How low can the lattice energy of rigid-ion LaF₃ be, over all crystal structures?

Ions are modelled as classical hard spheres with central point charges: La³⁺ of radius 1.15 Å and F⁻ of radius 1.35 Å. Two ions that don't overlap have the energy Z_i Z_j/r, with r in Å, so the unit is e²/(4πε₀ Å), about 14.4 eV. The radii only define a model, which needn't reproduce a real compound. Bound E₀, the infimum of the Ewald energy per formula unit over all periodic arrangements with the composition LaF₃, at any density and with any cell.

Bounds are rounded outwards (lower ones down, upper ones up). Gaps and the bounds on M come from the printed energy bounds.

Onsager spreads each charge over its ion's surface. By Newton's theorem no pair energy changes, and the total with the self-energies Z²/(2R) is a nonnegative field energy. So E₀ ≥ −(9/1.15 + 3/1.35)/2 ≈ −(7.8261 + 2.2222)/2 ≥ −5.03. Shells of like sign may overlap, since that only lowers their repulsion. So the cations' shells can grow by δ if the anions' shrink by δ. The best δ solves 9/(1.15 + δ)² = 3/(1.35 − δ)², and δ = 0.43 gives E₀ ≥ −(9/1.58 + 3/0.92)/2 ≈ −(5.6962 + 3.2609)/2 ≥ −4.479.

The contact distances are La–La 2.3, La–F 2.5, F–F 2.7, and the radius ratio is 0.85. Each structure type (or its antitype) below has its free parameters tuned within a range and is shrunk until ions touch. Only the nearest shells are listed.
type | F around La | touching, to 0.5% | volume (Å³) | E, at most
Y(OH)₃ (c/a = 0.61) | 9 at 2.50, 3 at 3.98 | La–F, F–F | 69.4 | −3.779
Na₃As (c/a = 1.78) | 5 at 2.50, 6 at 2.85 | La–F | 62.9 | −3.697
ReO₃ | 6 at 2.50, 24 at 5.59 | La–F | 125 | −3.581
Li₃N (c/a = 1.07) | 2 at 2.50, 6 at 2.70 | La–F, F–F | 94.7 | −3.549
BiF₃ | 8 at 2.70, 6 at 3.12 | F–F | 60.6 | −3.547
AuCu₃ | 12 at 2.70, 24 at 4.68 | F–F | 55.7 | −3.543
The first is P6₃/m with a = 6.406 and c/a = 0.61, La at (1/3, 2/3, 1/4), F at (0.42, 0.327, 1/4).
The Y(OH)₃ type lies 0.7 above the better smearing bound. No shells overlap in it, so all of that is field energy.

More generally, replace each pair energy by a smooth h_ij(r) that is no larger beyond contact. If the matrix of Fourier transforms ĥ_ij(k) is positive semidefinite, the sum of h over all pairs and self-pairs is a sum of squares over k, so E₀ ≥ −[h_LaLa(0) + 3h_FF(0)]/2. A semidefinite program takes h_ij as a Gaussian-smoothed pair energy plus a polynomial in r² times a Gaussian, and interval arithmetic verifies it. Its dual is the relaxed optimum, a set of neighbour shells (uncertified, and counted only above 0.02 neighbours) that no crystal need have. Gaps are relative to the best lattice energy found.
method | F touching La | h_LaLa(0), h_FF(0) | lower bound | gap | seconds (per Gaussian width)
ionic radii | – | 7.826, 0.741 | −5.03 | 33% | –
shifted radii | – | 5.696, 1.087 | −4.479 | 19% | –
degree 3 | 12.4 | 4.5388, 1.1776 | −4.036 | 6.8% | 0.1
degree 7 | 11.4 | 4.597, 1.108 | −3.961 | 4.8% | 0.2
degree 15 | 11.3 | 4.570, 1.112 | −3.953 | 4.6% | 0.4
degree 23 | 11.3 | 4.567, 1.112 | −3.952 | 4.6% | 0.7
So −3.952 ≤ E₀ ≤ −3.779.

nearest shells | relaxed optimum | Y(OH)₃ type
La around La | 13.4 at 4.15, 21.7 at 6.74 | 2 at 3.91, 6 at 4.18
F around La | 11.3 at 2.50, 15 at 4.23 | 9 at 2.50, 3 at 3.98
F around F | 10.1 at 2.70, 17.6 at 4.27 | 2 at 2.70, 2 at 2.74
Without the hard cores between like charges, the bound falls to −4.028, and the optimum has F–F pairs at 2.45.

Write E = −3M/2.5, so that M is the Madelung constant at the contact distance. The Y(OH)₃ type has M ≥ 3.149, and no arrangement of these ions has M > 3.294.